Barta bounds for the even (0,3) level of charges 1 and 1 in a plane at R = 15

An electron in ℝ² has H = −½Δ − 1/r_A − 1/r_B in atomic units, with A and B fixed 15 apart. With ξ = (r_A+r_B)/15 and η = (r_B−r_A)/15, the even (0,3) state is f(ξ)g(η), where f has no node and g has 3 nodes. We enclose its energy E without any integral.

Bounds are rounded outwards (lower ones down, upper ones up). Gaps come from the printed bounds.

For E = −(2/225)p², 2r_Ar_B(H−E) acts on fg as the sum of
X = −(ξ²−1)∂² − ξ∂ + p²(ξ²−1) − 30ξ and Y = −(1−η²)∂² + η∂ + p²(1−η²).
X's lowest eigenvalue α and Y's fourth β grow with p and cancel at this level, so α + β ≥ 0 at some p proves E ≥ −(2/225)p². Barta's inequality, applied between the nodes, keeps them within the ranges of Xf/f and Yg/g for trial functions with the right numbers of nodes. These ratios have poles unless Xf and Yg vanish at the nodes.

From below, take p = 5.8, t = (ξ−1)/(ξ+1) in [0,1), and f = (ξ+1)^(2.087) e^(−5.8ξ)h(t). Then Xf/f has the term (11.6×2.587 − 30)ξ ≥ 0.0092, and the rest is −25.2527 − 3.3121t − [t(1−t)²h″ + (0.5 − 21.026t − 2.674t²)h′]/h. Put h = exp(∫v dt) with v = 0.158. That makes the rest
−25.3317 − 0.0149t + 0.4724t² − 0.0250t³,
whose turning and end values are −25.3317 at t = 0, −25.3318 at 0.02 and −24.8992 at 1. Adding the ξ term's 0.0092, α ≥ −25.323.
Put g = η(η+0.951)(η−0.951)exp(∫v dη) with v = ℓ + η(η+0.951)(η−0.951)(−1.608 + 0.724η²), where ℓ ≈ 3.5716η has the least degree that makes Yg vanish at −0.951, 0 and 0.951. Then Yg/g = 33.64 − 33.64η² − (1−η²)(5.0259 + 18.4713η² − 19.1251η⁴ + 12.3977η⁶ − 3.2765η⁸ + 0.5242η¹⁰) + η(5.0259η − 2.2628η³ + 0.724η⁵) − (2.4176 − 35.2959η² + 15.3016η⁴ − 4.344η⁶), the last bracket coming from differentiating the factor η(η+0.951)(η−0.951). That is
26.1965 − 6.7636η² + 20.0320η⁴ − 26.4548η⁶ + 15.6742η⁸ − 3.8007η¹⁰ + 0.5242η¹²,
whose turning and end values are 26.1965 at η = 0, 25.3649 at ±0.60, 25.3961 at ±0.78, 25.3665 at ±0.93 and 25.4078 at ±1. So β ≥ 25.364, α + β ≥ 0.041, and E ≥ −(2/225)(5.8)² ≥ −0.2991. Here and below, coefficients are shown rounded, but each step and value uses the exact ones.

From above, take p = 5.77, and f = (ξ+1)^(2.0996) e^(−5.77ξ)h(t). Then Xf/f has the term (11.54×2.5996 − 30)ξ ≤ −0.000616, and the rest is −25.2792 − 3.3585t − [t(1−t)²h″ + (0.5 − 20.8808t − 2.6992t²)h′]/h. Put h = exp(∫v dt) with v = 0.1424. That makes the rest
−25.3504 − 0.4054t + 0.4249t² − 0.0203t³,
whose turning and end values are −25.3504 at t = 0, −25.4494 at 0.49 and −25.3511 at 1. Adding the ξ term's −0.000616, α ≤ −25.351.
Put g = η(η+0.9508)(η−0.9508)exp(∫v dη) with v = ℓ + η(η+0.9508)(η−0.9508)(−1.8259 + 1.0977η²), where ℓ ≈ 3.5502η has the least degree that makes Yg vanish at −0.9508, 0 and 0.9508. Then Yg/g = 33.2929 − 33.2929η² − (1−η²)(5.2009 + 18.5941η² − 23.8260η⁴ + 19.3604η⁶ − 6.1872η⁸ + 1.2049η¹⁰) + η(5.2009η − 2.8182η³ + 1.0977η⁵) − (2.7647 − 37.5426η² + 19.5263η⁴ − 6.5862η⁶)
= 25.3274 − 3.9427η² + 20.0756η⁴ − 35.5026η⁶ + 25.5476η⁸ − 7.3921η¹⁰ + 1.2049η¹²,
whose turning and end values are 25.3274 at η = 0, 25.0802 at ±0.39, 25.3249 at ±0.73, 25.1877 at ±0.93 and 25.3181 at ±1. So β ≤ 25.328, α + β ≤ −0.023, and E ≤ −(2/225)(5.77)² ≤ −0.2959.

At p = 5.8, α's floor −25.323 becomes −28.56 without the coefficient 0.158. At p = 5.8, β's floor 25.364 becomes 12.26 with the node ±0.951 at ±0.901, 23.90 without the coefficient −1.608 and 24.97 without the coefficient 0.724. Without (ξ+1)^(2.087), Xf/f would fall like −24.2ξ and give no bound.

Tuning p, the nodes and the polynomials in the two exponents, of the listed degrees in t and η, gives these bounds on E. It starts from a fit to the finite-difference results below. The slack is how far the floors lie under α and β at the true p.
degrees | lower | upper | gap/(−E) | slack under α, β | time
0, 2 | −0.362 | −0.257 | 35% | 3, 1 | 60 ms
0, 4 | −0.347 | −0.288 | 20% | 3, 0.2 | 70 ms
1, 6 | −0.2983 | −0.2963 | 0.67% | 0.0005, 0.04 | 0.1 s
1, 8 | −0.29775 | −0.29720 | 0.18% | 0.0005, 0.006 | 0.1 s
2, 10 | −0.297662 | −0.297589 | 0.025% | 5×10⁻⁵, 0.002 | 0.1 s
3, 14 | −0.2976326 | −0.2976292 | 0.0011% | <10⁻⁶, 8×10⁻⁵ | 0.2 s
4, 18 | −0.29763137 | −0.29763120 | 5.7×10⁻⁵% | <10⁻⁶, 4×10⁻⁶ | 0.3 s

Finite differences, uncertified, give E ≈ −0.297631 and α = −β ≈ −25.34, with g vanishing at η ≈ ±0.951.